A sum of squares for a compass model on an infinite zigzag ladder

Each site has a spin ½ with Pauli matrices X, Y, Z, and a string is a product of these. H is the sum of h over all shifts of the site numbers by multiples of 2. Enclose the ground-state energy per cell, e₀, for
  (a) h = Y₁Y₂ + 3X₁X₃ + Z₂Z₃ + 3X₂X₄
  (b) h = Y₁Y₂ + 4X₁X₃ + Z₂Z₃ + X₂X₄
  (c) h = −Z₁Z₂ − 3X₁X₃ − 2Y₂Y₃ − 3X₂X₄

Bounds are rounded outwards (lower ones down, upper ones up). Unless stated otherwise, percentages come from the rounded numbers as printed.

(a) Giving each term its own lowest eigenvalue, e₀ ≥ −8. The aim is to write the energy as a constant plus squares A†A, whose means cannot be negative. H is unchanged by shifts. Average the ground state over them, and write ≃ between operators that then have equal means. In A†A, two strings with real coefficients leave a cross term only if they commute, and a relative factor i reverses that. Take
  A₁ = 6 + Y₁Y₂ + 3X₁X₃ + Z₂Z₃ + 3X₂X₄
    A₁² = 56 + 12Y₁Y₂ + 36X₁X₃ + 12Z₂Z₃ + 36X₂X₄ + 18X₁X₂X₃X₄
Let W = A₁², and compare it with the energy term by term:
operator | coefficient in W | in 12h
Y₁Y₂ | 12 | 12
X₁X₃ | 36 | 36
Z₂Z₃ | 12 | 12
X₂X₄ | 36 | 36
X₁X₂X₃X₄ | 18 | 0
1 | 56 | 0
So 12h ≃ W − 56 − 18X₁X₂X₃X₄. As ⟨W⟩ ≥ 0 and no string's mean exceeds 1 in size, e₀ ≥ (−56 − 18)/12 = −37/6 ≥ −6.1667.

For an upper bound, take the uniform mixture with X₁X₃ = X₂X₄ = −1, repeated every two sites. Only products of the fixed strings have nonzero means, so ⟨Y₁Y₂⟩ = ⟨Z₂Z₃⟩ = 0. This gives ⟨h⟩ = 3·(−1) + 3·(−1) = −6.

Hence −6.1667 ≤ e₀ ≤ −6, a gap of 2.8% of the trial energy's depth below the spectrum's mean (at 0). A ring of 12 sites gives −6.083 (uncertified).

(b) Term by term, e₀ ≥ −7. Average as before. Take
  A₁ = 6 + 3X₁X₃ + Z₂Z₃ + Y₃Y₄ + 3X₃X₅
    A₁² = 56 + 36X₁X₃ + 12Z₂Z₃ + 12Y₃Y₄ + 36X₃X₅ + 18X₁X₅ ≃ 56 + 72X₁X₃ + 12Z₂Z₃ + 12Y₁Y₂ + 18X₁X₅
  A₂ = 6 + Z₄Z₅ + 3X₄X₆ + Y₅Y₆ − 3X₁X₅
    A₂² = 56 + 12Z₄Z₅ + 36X₄X₆ + 12Y₅Y₆ − 36X₁X₅ − 18X₁X₄X₅X₆ ≃ 56 + 12Z₂Z₃ + 36X₂X₄ + 12Y₁Y₂ − 36X₁X₅ − 18X₁X₄X₅X₆
Let W = 2A₁² + A₂²:
operator | in W | in 36h
Y₁Y₂ | 2·12 + 12 = 36 | 36
X₁X₃ | 2·72 = 144 | 144
Z₂Z₃ | 2·12 + 12 = 36 | 36
X₂X₄ | 36 | 36
X₁X₅ | 2·18 − 36 = 0 | 0
X₁X₄X₅X₆ | −18 | 0
1 | 2·56 + 56 = 168 | 0
So 36h ≃ W − 168 + 18X₁X₄X₅X₆. Thus e₀ ≥ (−168 − 18)/36 = −31/6 ≥ −5.1667.

For an upper bound, take these blocks side by side (unnormalized, with Z = 1 on ↑), repeated every four sites:
  6|↑↑↑⟩ + 6|↑↑↓⟩ + 7|↑↓↑⟩ + 6|↑↓↓⟩ − 6|↓↑↑⟩ − 7|↓↑↓⟩ − 6|↓↓↑⟩ − 6|↓↓↓⟩ on sites 1, 2 and 3, with ⟨X₁⟩ = ⟨X₁X₃⟩ = −156/157, ⟨Z₁⟩ = ⟨Y₃⟩ = 0, ⟨X₂⟩ = ⟨X₃⟩ = 156/157, ⟨Y₁Y₂⟩ = −12/157, ⟨Z₂Z₃⟩ = −13/157
  |↑⟩ − |↓⟩ on site 4, with ⟨X₄⟩ = −1, ⟨Y₄⟩ = ⟨Z₄⟩ = 0
A term's mean is the product of its parts' means in the blocks. The terms of h and of its shift by 2 give e₀ ≤ [−12/157 + 4·(−156/157) − 13/157 + (156/157)·(−1) + 4·(156/157)·(−156/157) + (−1)·(156/157)]/2 ≤ −5.0351.

Hence −5.1667 ≤ e₀ ≤ −5.0351, a gap of 2.6% of the trial energy's depth below the spectrum's mean (at 0). A ring of 12 sites gives −5.100. Of the unrounded lower bound's slack in that ring, in shares rounded to add up, the squares in turn hold 56%, 29%, and the leftover terms 15%.

(c) Term by term, e₀ ≥ −9. Average as before. Take
  A₁ = 2 − 12Z₃Z₄ − 2iY₂X₃Z₄ + 5iX₂Z₃Y₄ + 6iY₃Z₄X₅ − 2iZ₃X₄Y₅
    A₁†A₁ = 217 − 48Z₃Z₄ − 48Y₂Y₃ − 120X₂X₄ − 144X₃X₅ − 48Y₄Y₅ + 8Y₂Y₃Y₄Y₅ + 60X₂X₃X₄X₅ ≃ 217 − 48Z₁Z₂ − 96Y₂Y₃ − 120X₂X₄ − 144X₁X₃ + 8Y₂Y₃Y₄Y₅ + 60X₂X₃X₄X₅
  A₂ = Y₂Y₃ − 4Y₄Y₅ − 3iZ₄Y₅X₆
    A₂†A₂ = 26 − 8Y₂Y₃Y₄Y₅ − 24X₄X₆ ≃ 26 − 8Y₂Y₃Y₄Y₅ − 24X₂X₄
Let W = A₁†A₁ + A₂†A₂:
operator | in W | in 48h
Z₁Z₂ | −48 | −48
X₁X₃ | −144 | −144
Y₂Y₃ | −96 | −96
X₂X₄ | −120 − 24 = −144 | −144
Y₂Y₃Y₄Y₅ | 8 − 8 = 0 | 0
X₂X₃X₄X₅ | 60 | 0
1 | 217 + 26 = 243 | 0
So 48h ≃ W − 243 − 60X₂X₃X₄X₅. Thus e₀ ≥ (−243 − 60)/48 = −101/16 = −6.3125.

For an upper bound, take the state, repeated every two sites:
  6|↑↑⟩ − 5|↑↓⟩ + 5|↓↑⟩ − 6|↓↓⟩ on sites 2 and 3, with ⟨X₂⟩ = 60/61, ⟨Z₂⟩ = ⟨Z₃⟩ = 0, ⟨X₃⟩ = −60/61, ⟨Y₂Y₃⟩ = 11/61
This gives ⟨h⟩ = −3·(−60/61)·(−60/61) − 2·(11/61) − 3·(60/61)·(60/61) ≤ −6.1655.

Hence −6.3125 ≤ e₀ ≤ −6.1655, a gap of 2.4% of the trial energy's depth below the spectrum's mean (at 0). A ring of 12 sites gives −6.209. The squares hold 42%, 50%, and the leftover terms 8%.